Three Coulomb attractions of strengths 2, 3 and 4 between masses 2, 3 and 12

In the 3D continuum (ħ = 1), three particles with masses 2, 3 and 12 have
H = p₁²/4 + p₂²/6 + p₃²/24 − 2/r₁₂ − 3/r₁₃ − 4/r₂₃.
E is the bottom of the spectrum at zero total momentum.

Final and intermediate bounds are rounded outwards (lower ones down, upper ones up), with their coefficients rounded in the safe direction. Gaps come from the printed bounds.

1. Pairs. If the momentum k is conjugate to a separation r, then ak² − g/r is a hydrogen atom, so at least −g²/(4a). A sum of such terms is at least the sum of their minima. If each particle splits its kinetic energy equally among its pairs, they get a = 5/24, 7/48, 5/48, and E ≥ −(4/(5/24) + 9/(7/48) + 16/(5/48))/4 = −2052/35 ≥ −58.63.

2. Pairs at zero total momentum. Each of these momenta is conjugate to its pair's separation, and is squared using p₁ + p₂ + p₃ = 0:
k₁₂ = 0.7p₁ − 0.3p₂, k₁₂² = 0.7p₁² + 0.3p₂² − 0.21p₃²
k₁₃ = 0.9p₁ − p₃/10, k₁₃² = 0.9p₁² − 0.09p₂² + p₃²/10
k₂₃ = 0.73p₂ − 0.27p₃, k₂₃² = −0.1971p₁² + 0.73p₂² + 0.27p₃²
The kinetic energy is at least 0.147k₁₂² + 0.204k₁₃² + 0.193k₂₃², term by term:
p₁²: 0.7·0.147 + 0.9·0.204 − 0.1971·0.193 ≤ 1/4
p₂²: 0.3·0.147 − 0.09·0.204 + 0.73·0.193 ≤ 1/6
p₃²: −0.21·0.147 + 0.1·0.204 + 0.27·0.193 ≤ 1/24
So E ≥ −(4/0.147 + 9/0.204 + 16/0.193)/4 ≥ −38.56.

3. Local energy. The positive ψ = exp(−2.4r₁₂ − 36r₁₃/7 − 9.6r₂₃) cancels every 1/r, and by Barta's inequality E is at least the least value of
Hψ/ψ = −2.4 − 54/7 − 19.2 − (216/35)·cos θ₁ − 7.68·cos θ₂ − (144/35)·cos θ₃,
where θᵢ is the triangle's angle at i. With unit vectors eᵢ along the opposite sides, taken round the triangle, Σ wᵢ cos θᵢ = w₁w₂w₃(Σ 1/wᵢ² − |Σ eᵢ/wᵢ|²)/2. Dropping the square leaves (7.68·(216/35)/(144/35) + 7.68·(144/35)/(216/35) + (216/35)·(144/35)/7.68)/2 = 12217/1225. So E ≥ −39.29.

4. A trial state. Any state's mean energy bounds E from above. Put r₁₂ = x + y, r₁₃ = x + z, r₂₃ = y + z, with volume r₁₂r₁₃r₂₃ dx dy dz. For the weight exp(−αx − βy − γz), let Π = αβγ. In units of 1/Π³, the overlap (the integral of 1) is 2(α + β + γ)(αβ + αγ + βγ) − 4Π, and the integral of 1/r₁₂ is 2α²β² + (α + β + γ)Π. By parts, ψ = e^(−F) has ⟨p²⟩ = ⟨∇²F⟩/2. Take ψ = exp(−r₁₂/2 − 3r₁₃/2 − 5r₂₃/2).
ψ² has (α, β, γ) = (4, 6, 8), Π = 192 and overlap 2·18·104 − 4·192 = 2976. 1/r₁₂ gives 2·24² + 3456 = 4608, 1/r₁₃ gives 2·32² + 3456 = 5504 and 1/r₂₃ gives 2·48² + 3456 = 8064.
Then p₁² gives (1/2)·4608 + (3/2)·5504 = 10560, p₂² gives (1/2)·4608 + (5/2)·8064 = 22464 and p₃² gives (3/2)·5504 + (5/2)·8064 = 28416. The kinetic energy is (1/4)·10560 + (1/6)·22464 + (1/24)·28416 = 7568 and the net attraction is 2·4608 + 3·5504 + 4·8064 = 57984.
Multiplying the exponents by λ gives ⟨H⟩ ≤ 2.5431λ² − 19.483λ. At λ ≈ 3.831, E ≤ −19.483²/(4·2.5431) ≤ −37.31.

Result: −38.56 ≤ E ≤ −37.31. Relative to the trial state's total binding, 37.31, the gaps are 57.1% (equal shares), 3.4% (tuned shares) and 5.3% (local energy). A large basis gives −37.35 (uncertified), 1.21 above the lower bound and 0.04 below the upper.

Since ⟨k²⟩ ≥ ⟨1/r⟩², step 2 also shows that the true ground state has Σ a(⟨1/r⟩ − g/(2a))² ≤ 38.56 − 37.31 = 1.25. Hence
⟨1/r₁₂⟩ lies within √(1.25/0.147) of 2/(2·0.147), so between 3.88 and 9.72; the trial state has 5.93.
⟨1/r₁₃⟩ lies within √(1.25/0.204) of 3/(2·0.204), so between 4.87 and 9.83; the trial state has 7.09.
⟨1/r₂₃⟩ lies within √(1.25/0.193) of 4/(2·0.193), so between 7.8 and 13.0; the trial state has 10.4.

Second case. Three particles with masses 2, 3 and 12 have
H = p₁²/4 + p₂²/6 + p₃²/24 − 3/r₁₂ − 4/r₁₃ − 1/r₂₃.

1. Pairs. If each particle splits its kinetic energy equally among its pairs, they get a = 5/24, 7/48, 5/48, and E ≥ −(9/(5/24) + 16/(7/48) + 1/(5/48))/4 = −1422/35 ≥ −40.63.

2. Pairs at zero total momentum.
k₁₂ = 3p₁/8 − 5p₂/8, k₁₂² = 3p₁²/8 + 5p₂²/8 − 15p₃²/64
k₁₃ = 2p₁/3 − p₃/3, k₁₃² = 2p₁²/3 − 2p₂²/9 + p₃²/3
k₂₃ = 0.8p₂ − p₃/5, k₂₃² = −0.16p₁² + 0.8p₂² + p₃²/5
The kinetic energy is at least 34k₁₂²/135 + 85k₁₃²/336 + 55k₂₃²/672, term by term:
p₁²: (3/8)(34/135) + (2/3)(85/336) − 0.16·(55/672) = 1/4
p₂²: (5/8)(34/135) − (2/9)(85/336) + 0.8·(55/672) = 1/6
p₃²: −(15/64)(34/135) + (1/3)(85/336) + 0.2·(55/672) = 1/24
So E ≥ −(9/(34/135) + 16/(85/336) + 1/(55/672))/4 ≥ −27.81.

3. Local energy. The positive ψ = exp(−3.6r₁₂ − 48r₁₃/7 − 2.4r₂₃) cancels every 1/r, and by Barta's inequality E is at least the least value of
Hψ/ψ = −5.4 − 96/7 − 1.2 − (432/35)·cos θ₁ − 2.88·cos θ₂ − (48/35)·cos θ₃,
where θᵢ is the triangle's angle at i. With unit vectors eᵢ along the opposite sides, taken round the triangle, Σ wᵢ cos θᵢ = w₁w₂w₃(Σ 1/wᵢ² − |Σ eᵢ/wᵢ|²)/2. Here that vector's length is at least 35/48 − 35/432 − 25/72 ≥ 0, so the cosine terms are largest on a line with particle 3 in the middle, where they give 432/35 + 2.88 − 48/35 = 2424/175. So E ≥ −34.17.

4. A trial state. Take ψ = exp(−r₁₂ − 5r₁₃/2 − 3r₂₃/2).
ψ² has (α, β, γ) = (7, 5, 8), Π = 280 and overlap 2·20·131 − 4·280 = 4120. 1/r₁₂ gives 2·35² + 5600 = 8050, 1/r₁₃ gives 2·56² + 5600 = 11872 and 1/r₂₃ gives 2·40² + 5600 = 8800.
Then p₁² gives 8050 + (5/2)·11872 = 37730, p₂² gives 8050 + (3/2)·8800 = 21250 and p₃² gives (5/2)·11872 + (3/2)·8800 = 42880. The kinetic energy is (1/4)·37730 + (1/6)·21250 + (1/24)·42880 = 88565/6 and the net attraction is 3·8050 + 4·11872 + 8800 = 80438.
Multiplying the exponents by λ gives ⟨H⟩ ≤ 3.5828λ² − 19.523λ. At λ ≈ 2.725, E ≤ −19.523²/(4·3.5828) ≤ −26.59.

Result: −27.81 ≤ E ≤ −26.59. Relative to the trial state's total binding, 26.59, the gaps are 52.8% (equal shares), 4.6% (tuned shares) and 28.5% (local energy). A large basis gives −26.77 (uncertified).

Since ⟨k²⟩ ≥ ⟨1/r⟩², step 2 also shows that the true ground state has Σ a(⟨1/r⟩ − g/(2a))² ≤ 27.81 − 26.59 = 1.22. Hence
⟨1/r₁₂⟩ lies within √(1.22/(34/135)) of 3/(2·(34/135)), so between 3.75 and 8.16; the trial state has 5.32.
⟨1/r₁₃⟩ lies within √(1.22/(85/336)) of 4/(2·(85/336)), so between 5.70 and 10.11; the trial state has 7.85.
⟨1/r₂₃⟩ lies within √(1.22/(55/672)) of 1/(2·(55/672)), so between 2.24 and 9.97; the trial state has 5.82.

Third case. Three particles with masses 2, 3 and 12 have
H = p₁²/4 + p₂²/6 + p₃²/24 − 3/r₁₂ − 4/r₁₃ − 3/r₂₃.

1. Pairs. If each particle splits its kinetic energy equally among its pairs, they get a = 5/24, 7/48, 5/48, and E ≥ −(9/(5/24) + 16/(7/48) + 9/(5/48))/4 = −2094/35 ≥ −59.83.

2. Pairs at zero total momentum.
k₁₂ = 0.54p₁ − 0.46p₂, k₁₂² = 0.54p₁² + 0.46p₂² − 0.2484p₃²
k₁₃ = 0.8p₁ − p₃/5, k₁₃² = 0.8p₁² − 0.16p₂² + p₃²/5
k₂₃ = 0.7p₂ − 0.3p₃, k₂₃² = −0.21p₁² + 0.7p₂² + 0.3p₃²
The kinetic energy is at least 0.199k₁₂² + 0.219k₁₃² + 0.157k₂₃², term by term:
p₁²: 0.54·0.199 + 0.8·0.219 − 0.21·0.157 ≤ 1/4
p₂²: 0.46·0.199 − 0.16·0.219 + 0.7·0.157 ≤ 1/6
p₃²: −0.2484·0.199 + 0.2·0.219 + 0.3·0.157 ≤ 1/24
So E ≥ −(9/0.199 + 16/0.219 + 9/0.157)/4 ≥ −43.91.

3. Local energy. The positive ψ = exp(−3.6r₁₂ − 48r₁₃/7 − 7.2r₂₃) cancels every 1/r, and by Barta's inequality E is at least the least value of
Hψ/ψ = −5.4 − 96/7 − 10.8 − (432/35)·cos θ₁ − 8.64·cos θ₂ − (144/35)·cos θ₃,
where θᵢ is the triangle's angle at i. With unit vectors eᵢ along the opposite sides, taken round the triangle, Σ wᵢ cos θᵢ = w₁w₂w₃(Σ 1/wᵢ² − |Σ eᵢ/wᵢ|²)/2. Here that vector's length is at least 35/144 − 35/432 − 25/216 ≥ 0, so the cosine terms are largest on a line with particle 3 in the middle, where they give 432/35 + 8.64 − 144/35 = 2952/175. So E ≥ −46.79.

4. A trial state. Take ψ = exp(−3r₁₂/2 − 7r₁₃/2 − 4r₂₃).
ψ² has (α, β, γ) = (10, 11, 15), Π = 1650 and overlap 2·36·425 − 4·1650 = 24000. 1/r₁₂ gives 2·110² + 59400 = 83600, 1/r₁₃ gives 2·150² + 59400 = 104400 and 1/r₂₃ gives 2·165² + 59400 = 113850.
Then p₁² gives (3/2)·83600 + (7/2)·104400 = 490800, p₂² gives (3/2)·83600 + 4·113850 = 580800 and p₃² gives (7/2)·104400 + 4·113850 = 820800. The kinetic energy is (1/4)·490800 + (1/6)·580800 + (1/24)·820800 = 253700 and the net attraction is 3·83600 + 4·104400 + 3·113850 = 1009950.
Multiplying the exponents by λ gives ⟨H⟩ ≤ 10.571λ² − 42.081λ. At λ ≈ 1.990, E ≤ −42.081²/(4·10.571) ≤ −41.87.

Result: −43.91 ≤ E ≤ −41.87. Relative to the trial state's total binding, 41.87, the gaps are 42.9% (equal shares), 4.9% (tuned shares) and 11.8% (local energy). A large basis gives −41.94 (uncertified).

Since ⟨k²⟩ ≥ ⟨1/r⟩², step 2 also shows that the true ground state has Σ a(⟨1/r⟩ − g/(2a))² ≤ 43.91 − 41.87 = 2.04. Hence
⟨1/r₁₂⟩ lies within √(2.04/0.199) of 3/(2·0.199), so between 4.33 and 10.74; the trial state has 6.93.
⟨1/r₁₃⟩ lies within √(2.04/0.219) of 4/(2·0.219), so between 6.08 and 12.19; the trial state has 8.66.
⟨1/r₂₃⟩ lies within √(2.04/0.157) of 3/(2·0.157), so between 5.94 and 13.16; the trial state has 9.44.